Ground-state conditions on ⟨ZZ⟩ for the transverse-field Ising ferromagnet on the honeycomb lattice, h = 2.5

Spins 1/2 with Pauli matrices X, Y, Z sit on the infinite honeycomb lattice. Its 2D cell has two sites (A1, A2), and A2(−1,0) is A2 shifted by (−1,0) cells. Each cell's three bonds are equivalent, with J = −1: A1–A2, A1–A2(−1,0), A1–A2(0,−1).
H = Σ J ZᵢZⱼ − h Σ Xᵢ counts each bond once, with h = 2.5. Bound z, the mean of ⟨ZZ⟩ over the bonds, from both sides, for every periodic state that has the least energy per site, e.

Bounds and ranges are rounded outwards (lower ends down, upper ends up). Widths and percentages come from the printed numbers.

Let z be the mean of ⟨ZZ⟩ over the bonds and x that of ⟨X⟩ over the sites. Then e = −1.5 z − 2.5 x. A ground state is stationary, ⟨[H, O]⟩ = 0 for any local O. It is also stable, ⟨P†[H, P]⟩ ≥ 0, as no local operator P can lower its energy (Bratteli–Kishimoto–Robinson). Both conditions are linear in the state, so they survive averaging over symmetries.

Call A1 site 0 and its neighbours A2, A2(−1,0), A2(0,−1) sites 1 to 3. Then
  [H, Z₀]/2i = 2.5 Y₀
  [H, Y₀]/2i = −2.5 Z₀ + X₀Z₁ + X₀Z₂ + X₀Z₃
For P = aZ₀ + ibY₀, stability reads a²(2.5 x) + 2ab(2.5) + b²(2.5 x + 3z) ≥ 0 for all real a and b. So x > 0 and, since |⟨ZZ⟩| ≤ 1, the determinant gives 2.5 x² + 3x ≥ 2.5. That alone proves x ≥ 0.566.
Stationarity of Y₀Z₁, with equivalent strings merged, is
  x + 2.5 ⟨Y₀Y₁⟩ − 2.5 z + 2⟨X₀Z₁Z₂⟩ = 0.

Any state bounds e from above. These repeat a unit along the given cell vectors, perhaps with commuting or disjoint gates on top, so that interval arithmetic can evaluate them on the infinite lattice.
optimized unit | repeated by | e ≤
two unentangled spins | (1,0) (0,1) | −2.5416
two spins with 3 commuting gates exp(−iθSᶻSᶻ), one a bond, in local axes | (1,0) (0,1) | −2.6407
one 16-site cluster | (3,−2) (1,2) | −2.6220
one 16-site cluster joined by four 4-site gates | (3,−2) (1,2) | −2.6523

The matrix ⟨P†Q⟩ over any list of operators is positive semidefinite in every state. A ground state averaged over symmetries keeps its energy, so entries can be equated under translations and 12 point operations, and many vanish or coincide by spin symmetries and time reversal. Optimizing over the remaining entries, or moments, is a semidefinite program, whose dual certificate is verified in interval arithmetic. The list is centred on A1, with 1 included, and reach is the sum of an operator's sites' distances from the centre, in bonds. This positivity uses X, Y, Z to reach 5 (138); H's own bond strings to reach 9 (57); other Pauli strings on bonds to reach 5 (168); products of spins two steps apart to reach 2 (81). Stability uses X, Y, Z to reach 4 (93); bond strings to reach 3 (81). The equations come from those short products O of two listed operators whose commutator needs no new moment. Each row minimizes and maximizes z, and also e where no trial energy is assumed.
row | constraints | moments | equations | z | width, of the possible 2 | e | seconds for z
1 | positivity, and e at most the unentangled state's | 1071 | 0 | 0.029 to 0.587 | 28% | ≥ −2.6579 | 4
2 | positivity, and e at most the best trial state's | 1071 | 0 | 0.180 to 0.294 | 5.7% | ≥ −2.6579 | 5
3 | positivity and stationarity, with no trial state | 1071 | 40 | −0.629 to 0.629 | 63% | −2.6578 to 2.6578 | 4
4 | row 3, and stability for P on one site | 1071 | 40 | 0.171 to 0.411 | 12% | −2.6578 to −2.5132 | 5
5 | row 3, and stability for sums of one-site operators | 1078 | 45 | 0.208 to 0.307 | 5.0% | −2.6578 to −2.6117 | 5
6 | row 5, with bond strings in those sums | 1427 | 169 | 0.217 to 0.243 | 1.3% | −2.6578 to −2.6540 | 10
7 | row 6 without stationarity | 1427 | 0 | 0.211 to 0.260 | 2.5% | −2.6579 to −2.6534 | 14
8 | row 6, and e at most the best trial state's | 1427 | 169 | 0.217 to 0.243* | 1.3% | ≥ −2.6578 | 11
9 | row 8 with longer lists | 3144 | 302 | 0.219 to 0.232 | 0.65% | ≥ −2.6573 | 83

A * marks a valid bound from a solve that stopped short. Row 9 takes X, Y, Z to reach 6 (192); H's own bond strings to reach 11 (81); three-spin products on connected triples to reach 3 (243) for positivity and X, Y, Z to reach 6 (192) for stability. With no wavefunction at all, the conditions prove e ≤ −2.6540, which beats every trial state here.

The rows' certificates aren't printed. Row 9 gives the best lower bound on e, and row 6 the best upper one. So −2.6573 ≤ e ≤ −2.6540, which is 0.1124 to 0.1157 below the unentangled state's −2.5416. Quantum Monte Carlo on 968 sites at temperature 1/10 gives an uncertified −2.6574 ± 0.0006, which is 0.0001 below the lower bound, but within its error of it.
The result is 0.219 ≤ z ≤ 0.232, from row 9. The unentangled state has 0.306, which is ruled out, and the best trial state has 0.207, which is ruled out. Row 8 also bounds other symmetry-averaged means:
mean | proved range
x | 0.917 to 0.932
ZZ on A1–A1(1,0) (2 steps apart) | 0.074 to 0.112
ZZ on A1–A2(1,−1) (3 steps apart) | 0.042 to 0.086
ZZ on A1–A2(1,0) (3 steps apart) | 0.022 to 0.073
ZZ on A1–A1(1,1) (4 steps apart) | 0.008 to 0.066
ZZ on A1–A1(2,0) (4 steps apart) | −0.001 to 0.064

At other fields, row 6 needs no trial state to give:
h | z | e | width of e's range, relative to its lower end
1 | 0.408 to 0.885 | −1.6697 to −1.2877 | 23%
1.5 | 0.362 to 0.725 | −1.8914 to −1.7383 | 8.1%
2 | 0.281 to 0.478 | −2.2218 to −2.1902 | 1.4%
3 | 0.176 to 0.180 | −3.1287 to −3.1280 | 0.022%
3.5 | 0.148 to 0.150 | −3.6093 to −3.6090 | 0.0083%
4.5 | 0.113 to 0.114 | −4.5843 to −4.5841 | 0.0044%